The anatomy of a DQG certificate for ScC, (5e, 8o)

The bond length is set to 1.82 Å. H is the Coulomb Hamiltonian of 5 electrons in the 8 natural orbitals of a ²B₁ CASSCF/cc-pVDZ solution, with 11 inner orbitals (7 a₁, 2 b₁, 2 b₂) kept full. This finite model is defined by its integrals in double precision, and its lower bounds say nothing about the continuum.

Orbitals (C2v labels; main atomic weights; outer means beyond the valence shells):
1 (b₂): π; C 2p 58%, Sc 3d 40%
2 (a₁): σ; C 2p 44%, Sc 4s 36%
3 (b₁): π; C 2p 75%, Sc 3d 23%
4 (a₁): σ*; Sc 4s 44%, C 2p 36%, non-valence 11%
5 (b₂): π*; Sc 3d 57%, C 2p 41%
6 (b₁): π*; Sc 3d 66%, C 2p 25%
7 (a₁): σ*; Sc 3d 63%, C 2p 19%, non-valence 14%
8 (a₂): outer C dδ

The determinant Φ with occupations |22100000⟩ and unpaired spins up lies at −797.3583 hartree. E is H's lowest doublet eigenvalue, in millihartree (mEh) from there, and −E will be called the correlation energy. Which spin and symmetry blocks of the D, Q and G conditions carry the lower bound, and which squares hold its slack?

Energy bounds are rounded outwards (lower ones down, upper ones up). The gaps and percentages that follow come from the printed numbers, except the channels' shares in Φ and Ψ, which are rounded to add up to 100%.

⟨H⟩ is linear in the one- and two-electron density matrices (the moments), so its minimum under conditions that every state obeys is a lower bound, here certified in interval arithmetic. The minimizing moments are called the optimum. With annihilators a, occupations n = a†a and their total N, ⟨B†B⟩ ≥ 0 for any linear combination B of monomials aa (D), a†a† (Q) or a†a (G). For aaa (T1) or a†aa (T2), the three-electron terms cancel in ⟨B†B + BB†⟩ ≥ 0. T2′ is ⟨B†B + CC†⟩ ≥ 0, where C is of type a†aa and B adds single annihilators to it. The moments are averaged over the doublet (Φ's and Ψ's below, too), and obey the sum rules ⟨S²⟩ = 3/4 and ⟨X(N − 5)⟩ = 0 for X = 1 or a†a. So the 5 electrons form 4 singlet and 6 triplet pairs, and the 11 holes 35/2 and 75/2. The singlet operators are P(p,q) = (a_p↑a_q↓ + a_q↑a_p↓)/√2, P(p,p) = a_p↑a_p↓ and C(p,q) = (a†_p↑a_q↑ + a†_p↓a_q↓)/√2, and the triplets are represented by R(p,q) = a_p↑a_q↑ and M(p,q) = a†_p↑a_q↓. Each condition thus splits into a singlet and a triplet channel, which are matrices with a row for each operator.

Full CI (252 ²B₁ functions) gives a state Ψ with the leading weights |22100000⟩ 0.556, |20120000⟩ 0.205, |21110000⟩ 0.149, |02102000⟩ 0.018, |11101010⟩ 0.0098, |12001100⟩ 0.0095 and occupations 1.882, 1.363, 0.976, 0.613, 0.116, 0.025, 0.024, 0.001. With such a weight, Φ may lie well above the Hartree–Fock determinant, which would make relative gaps look smaller. Another doublet lies only about 7.5 mEh higher, so an optimum may resemble a mixture of states more than Ψ. Ψ proves E ≤ −151.654 and is numerically exact, so a lower bound's gap to that is its own slack. DQG gives E ≥ −169.14 in 0.1 s, a gap of 17.486 mEh, or 12% of the correlation energy.

The multipliers found write H − L = Σ w B†B, with L the bound and w ≥ 0 in mEh, up to the sum rules and the spin average. So in Φ the squares add up to −L = 169.14 mEh. These are the largest, with the leading terms of each normalized B (all such details are uncertified).
block | terms of B that annihilate Φ | its other terms | w | ⟨B†B⟩ in Φ | product
G singlet A₁ | 0.50 C(1,5) − 0.46 C(3,6) − 0.38 C(2,7) + … | 0.20 C(5,1) − 0.18 C(4,2) − 0.16 C(6,3) − 0.11 C(3,3) − 0.10 C(7,2) + … | 1003 | 0.10 | 100
G singlet A₁ | 0.73 C(2,4) + 0.41 C(1,5) + 0.13 C(7,7) + … | 0.42 C(4,2) − 0.15 C(2,2) + 0.10 C(3,3) + 0.07 C(1,1) + … | 93.3 | 0.19 | 17.7
D singlet A₁ | 0.72 P(2,4) − 0.55 P(4,4) − 0.13 P(4,7) + … | −0.36 P(2,2) + … | 81.5 | 0.13 | 10.6
D singlet A₁ | 0.78 P(7,7) + 0.38 P(6,6) + 0.36 P(5,5) + … | 0.16 P(2,2) + 0.12 P(1,1) | 191 | 0.037 | 7.07
That is 80% of the sum.

In Ψ they add up to the gap, and the bound would be exact if every B annihilated Ψ. These are the largest there.
block | terms of B that annihilate Φ | its other terms | w | ⟨B†B⟩ in Ψ | product
G singlet A₁ | 0.50 C(1,5) − 0.46 C(3,6) − 0.38 C(2,7) + … | 0.20 C(5,1) − 0.18 C(4,2) − 0.16 C(6,3) − 0.11 C(3,3) − 0.10 C(7,2) + … | 1003 | 0.0038 | 3.81
G triplet A₁ | 0.92 M(8,8) + 0.20 M(5,5) + 0.18 M(6,6) + … | 0.02 M(3,3) + 0.01 M(5,1) + … | 674 | 0.0023 | 1.55
D triplet A₁ | 0.87 R(1,5) + 0.47 R(3,6) + 0.13 R(2,7) + … | none above 0.01 | 188 | 0.0049 | 0.921
Q singlet A₁ | 0.72 P†(3,3) + 0.55 P†(1,1) + 0.29 P†(2,2) + … | 0.18 P†(4,4) + 0.10 P†(5,5) + 0.05 P†(6,6) + … | 51.6 | 0.017 | 0.877
That is 41% of the sum.

Each channel's share of those two sums, over all its squares before rounding, and the bound without it:
channel | rows | in Φ | in Ψ | E ≥ without it | factor on the gap
D singlet | 36 | 19% | 14% | −198.8 | ×2.70
D triplet | 28 | 2% | 15% | −191.5 | ×2.28
Q singlet | 36 | 5% | 13% | −175.0 | ×1.34
Q triplet | 28 | < 1% | < 1% | −169.14 | ×1.00
G singlet | 64 | 73% | 46% | −620 | ×26.8
G triplet | 64 | 1% | 12% | −171.56 | ×1.14

Without the G singlet, the optimum violates G, for example on orbitals 2 [σ] and 4 [σ*]. Take B₁ = a†₄↓a₂↓ and B₂ = a†₂↑a₄↑.
rounded mean of | Ψ | optimum
B₁†B₁ = n₂↓(1−n₄↓) = n₂↓ − n₂↓n₄↓ | 0.626 | 0.315
B₂†B₂ = (1−n₂↑)n₄↑ = n₄↑ − n₂↑n₄↑ | 0.251 | 0.094
B₁†B₂ = a†₂↓a₄↓a†₂↑a₄↑ = a†₂↑a†₂↓a₄↓a₄↑ | −0.359 | −0.266
In the last column the cross term's size exceeds the Cauchy–Schwarz limit √(0.315×0.094) = 0.172. For B = B₁ + B₂, ⟨B†B⟩ = 0.315 + 0.094 − 2×0.266 = −0.123, against 0.159 in Ψ.

Without the D singlet, the optimum violates D, for example on orbitals 1 [π] and 5 [π*]. Take B₁ = a₁↓a₁↑ and B₂ = a₅↓a₅↑.
rounded mean of | Ψ | optimum
B₁†B₁ = n₁↑n₁↓ | 0.917 | 0.522
B₂†B₂ = n₅↑n₅↓ | 0.034 | −0.013
B₁†B₂ = a†₁↑a†₁↓a₅↓a₅↑ | −0.170 | −0.175
The last column's −0.013 for B₂ is already impossible, and the cross term makes it worse. For B = B₁ + 2B₂, ⟨B†B⟩ = 0.522 − 4×0.013 − 4×0.175 = −0.230, against 0.373 in Ψ.

Without the D triplet, the optimum violates D, for example on orbitals 1 [π] and 5 [π*]. For B = a₅↑a₁↑, B†B = n₁↑n₅↑ has the mean 0.005 in Ψ, but −0.029 in that optimum.

Without the Q singlet, the optimum violates Q, for example on orbital 3 [π]. For B = a†₃↑a†₃↓, B†B = (1−n₃↑)(1−n₃↓) = 1 − n₃↑ − n₃↓ + n₃↑n₃↓ has the mean 0.025 in Ψ, but −0.084 in that optimum.

Without the G triplet, the optimum violates G, for example on orbital 4 [σ*]. For B = a†₄↑a₄↓, B†B = (1−n₄↑)n₄↓ = n₄↓ − n₄↑n₄↓ has the mean 0.088 in Ψ, but −0.025 in that optimum.

Dropping a single symmetry block of G gives these lower bounds, and factors on the gap.
symmetry | rows | singlet | triplet
A₁ | 18 | −619 (×26.7) | −171.36 (×1.13)
A₂ | 14 | −169.72 (×1.03) | −169.14 (×1.00)
B₁ | 16 | −171.48 (×1.13) | −169.17 (×1.00)
B₂ | 16 | −171.16 (×1.12) | −169.15 (×1.00)

Adding three-index channels to DQG, one at a time:
added | rows | E ≥ | gap closed | seconds
T1 doublet | 168 | −165.78 | 19% | 0.3
T1 quartet | 56 | −169.02 | 0.7% | 0.2
T2′ doublet | 520 | −153.84 | 87% | 1.6
T2′ quartet | 224 | −165.53 | 21% | 0.3
all four | 968 | −153.492 | 89% | 1.7